16 spin-polarized electrons in a three-dimensional parabolic dot

N = 16 spin-polarized electrons have H = Σ½(pᵢ² + rᵢ²) + ΣV(rᵢⱼ) on ℝ³, in oscillator units, with V = 1/r for each of 120 pair distances r. This is Hooke's atom with ω = 1 in atomic units. E is the ground-state energy.

Bounds are rounded outwards (lower ones down, upper ones up), and the constants in the tangent and Onsager bounds in the safe direction; a tiny safety margin can shift even round values. Gaps come from the printed numbers.

Filling shells gives 1 × 1.5 + 3 × 2.5 + 6 × 3.5 + 6 × 4.5 = 57 for V = 0, of which 55.5 is internal. Keeping fractions x of the internal kinetic energy and y of the trap leaves 55.5√(xy).

Tangent: convexity in r² gives 1/r ≥ 3/(2 × 3.2) − r²/(2 × 3.2³). Over 120 pairs that uses 16 × 1/3.2³ ≤ 0.48829 of the trap, so E ≥ 1.5 + 55.5√0.51171 + 180/3.2, at least 97.45.

Pairs: give them 0.1 of the kinetic energy and 0.54 of the trap, as 0.2p²/16 + 0.54r²/32 + 1/r each. Its levels are certified to be at least 0.5128 in odd states. So E ≥ 1.5 + 55.5√(0.9 × 0.46) + 120 × 0.5128 ≥ 98.74. Giving them everything, as Hall and Post do, yields 91.19.

Onsager: centre a countercharge 16 on the centre of mass, ρ = 0, filling a ball of radius 3.15. Its potential is at least 24(1 − ρ²/29.7675)/3.15, and its self-energy is 153.6/3.15. Spreading each electron in a ball of radius 3.15/∛16 costs at most 0.9∛16/3.15. As field energy is positive, ΣV + 0.51191 × ½Σρᵢ² ≥ 1 × (73.142 − 11.520) up to rounding, so E ≥ 1.5 + 55.5√0.48809 + 61.622, at least 101.89.

From above, average the C(10, 6) determinants of least quanta at internal frequency Ω. By relative quanta q, with 1/r in units of √(Ω/2π):
q | pairs | ⟨1/r⟩ | product
1 | 241/4 | 4/3 | 80.333
3 | 95/2 | 1 | 47.500
5 | 49/4 | 5/6 | 10.208
The sum is 138.041, so the energy is 1.5 + 27.75(Ω + 1/Ω) + 55.070√Ω, and Ω = 0.67 gives E ≤ 106.59.

Relative to the shift 106.59 − 57, the gaps are 18% for the tangent, 16% for pairs and 9.5% for Onsager, so 101.89 ≤ E ≤ 106.59.

For other N:
N | free | tangent point | tangent bound | radius | Onsager | Ω | upper
8 | 23 | 2.8 | 33.64 | 2.75 | 34.07 | 0.76 | 35.88
15 | 52.5 | 3.15 | 88.27 | 3.1 | 92.01 | 0.68 | 96.34
17 | 61.5 | 3.25 | 106.89 | 3.2 | 112.10 | 0.66 | 117.17
32 | 141 | 3.75 | 287.37 | 3.7 | 310.52 | 0.58 | 321.86